Heat-bath dynamics of sequences of 4 letters with forbidden neighbours

Each site of an infinite chain holds one of a, b, c, d. There may be no string cc or dd. All allowed configurations have equal weight. At rate 1 each site is redrawn given all the others. Bound the generator's gap Δ in equilibrium.

All bounds are rounded outwards (lower ones down, upper ones up). The percentage width comes from the printed bounds, as does the percentage after “at least”, which is rounded down.

Minus the generator is H = Σhᵢ, with projectors hᵢ = 1 − (conditional average over site i). In each context, with a dot for that site, the odds of a:b:c:d are
1:1:1:1 in a·a a·b b·a b·b
1:1:0:1 in a·c b·c c·a c·b c·c
1:1:1:0 in a·d b·d d·a d·b d·d
1:1:0:0 in c·d d·c
The moves connect all fillings of 2 or more sites, so only constants are invariant.

Path coupling gives Δ ≥ κ if a one-site difference between two copies always heals faster, by κ, than it spreads. The same update rule extends to forbidden configurations, so the copies may pass through those. The difference heals at rate 1, and spreads at the total variation by which it shifts a neighbour's law. When the site beyond is a, b, c, d, that is:
difference | either side | worst total
a/b | 0, 0, 0, 0 | 0
a/c | 1/4, 1/4, 0, 1/3 | 2/3
a/d | 1/4, 1/4, 1/3, 0 | 2/3
b/c | 1/4, 1/4, 0, 1/3 | 2/3
b/d | 1/4, 1/4, 1/3, 0 | 2/3
c/d | 1/3, 1/3, 1/3, 1/3 | 2/3
So κ = 1 − 2/3 = 1/3.

H² is H plus anticommutators, and only nearby ones can be negative. They obey {hᵢ,hⱼ} ≥ −c(hᵢ + hⱼ), with c the largest canonical correlation below 1 between the two sites, given the rest. The leading cases, one for each nonzero value:
context | joint weights | c²
a··a | [[1,1,1,1], [1,1,1,1], [1,1,0,1], [1,1,1,0]] | (36x − 1)(9x − 1) = 0, x = 1/9
a··c | [[1,1,0,1], [1,1,0,1], [1,1,0,1], [1,1,0,0]] | 1/12
So c ≤ 1/3: H² ≥ (1 − 2c)H gives Δ ≥ 1/3.

The transfer matrix on a, b, c, d is [[1,1,1,1], [1,1,1,1], [1,1,0,1], [1,1,1,0]]. From (x + 1)x(x² − 3x − 2) = 0 its top eigenvalue is (3 + √17)/2, with eigenvector (1, 1, 0.7808, 0.7808). Unrounded, these give P(aa) = 0.0872, P(ab) = 0.0872, P(ac) = 0.0681, P(ad) = 0.0681, P(ba) = 0.0872, P(bb) = 0.0872, P(bc) = 0.0681, P(bd) = 0.0681, P(ca) = 0.0681, P(cb) = 0.0681, P(cd) = 0.0532, P(da) = 0.0681, P(db) = 0.0681, P(dc) = 0.0532.

Upper bounds. A test function Σₓe^(ikx)uₓ gives Δ ≤ f/S, its Dirichlet form over its variance, per site. Below, [w] is 1 where the string w occurs and 0 elsewhere. For u = [c] at k = π, f sums probability × rate × |change|² over one direction of each move that contributes: a(c→a)a 0.0245 × 1/4 × 1; a(c→a)b 0.0245 × 1/4 × 1; a(c→a)d 0.0191 × 1/3 × 1; a(c→b)a 0.0245 × 1/4 × 1; a(c→b)b 0.0245 × 1/4 × 1; a(c→b)d 0.0191 × 1/3 × 1; a(d→c)a 0.0245 × 1/4 × 1; a(d→c)b 0.0245 × 1/4 × 1; b(c→a)a 0.0245 × 1/4 × 1; b(c→a)b 0.0245 × 1/4 × 1; b(c→a)d 0.0191 × 1/3 × 1; b(c→b)a 0.0245 × 1/4 × 1; b(c→b)b 0.0245 × 1/4 × 1; b(c→b)d 0.0191 × 1/3 × 1; b(d→c)a 0.0245 × 1/4 × 1; b(d→c)b 0.0245 × 1/4 × 1; d(c→a) 0.0532 × 1/3 × 1; d(c→b) 0.0532 × 1/3 × 1. S is the Fourier sum of the covariances at all distances, and both come from unrounded values. The best few distinct bounds from each length of string, with k the best multiple of π/2 or π/3 for each u:
u | mean | covariance at distance 0, 1, … | k | S | f | Δ ≤
[a] | 0.311 | 0.214, −0.00927, 0.00146 | π | 0.2362 | 0.2103 | 0.891
[c] | 0.189 | 0.154, −0.0359, 0.00893 | π | 0.249 | 0.134 | 0.539
[a] − [c] | 0.121 | 0.485, −0.0637, 0.0133 | π | 0.6473 | 0.4546 | 0.703
[c] − [d] | 0 | 0.379, −0.106, 0.0299 | π | 0.674 | 0.318 | 0.472
[ac] | 0.0681 | 0.0635, −0.00464, 0.000731 | π | 0.0745 | 0.0924 | 1.25
[cd] | 0.0532 | 0.0503, −0.00283, 0.00136 | π | 0.0601 | 0.0709 | 1.18
Optimizing u on 2, 3, 4, 5 sites (10, 36, 128, 456 parameters, 0.7 s) gives Δ ≤ 0.472, 0.4653, 0.4653, 0.4653 at k = π.

Lower bounds. Let εₘ be the least nonzero level of m consecutive terms with the worst fixed boundary. Terms more than 1 apart commute, so their products are ≥ 0, and ‖h‖ ≤ 1. Squaring the block and adding its translates, as Knabe did, then gives Δ ≥ (mεₘ − 1)/(m − 1). Gosset and Mozgunov's weights j(m + 1 − j) on the terms give (25/21)(ε₄ − 1/5) at m = 4. A semidefinite program also finds a γ for which H² − γH splits into positive m-term pieces and positive distant products, so Δ ≥ γ.
m | largest matrix | εₘ ≥ | that boundary | Knabe | Gosset–Mozgunov | unknowns in the program | γ | seconds
2 | 14 | 2/3 | a…a | 1/3 | 1/3 | 56 | 0.333 | 0.04
3 | 50 | 0.5802 | a…a | 0.3703 | 0.389 | 932 | 0.4580 | 0.4
4 | 178 | 0.5414 | a…a | 0.388 | 0.406 | – | not run | 0.08

So 0.4580 ≤ Δ ≤ 0.4653, a width of 1.6% of the upper bound. The level ε₄ exceeds Δ by at least 16%.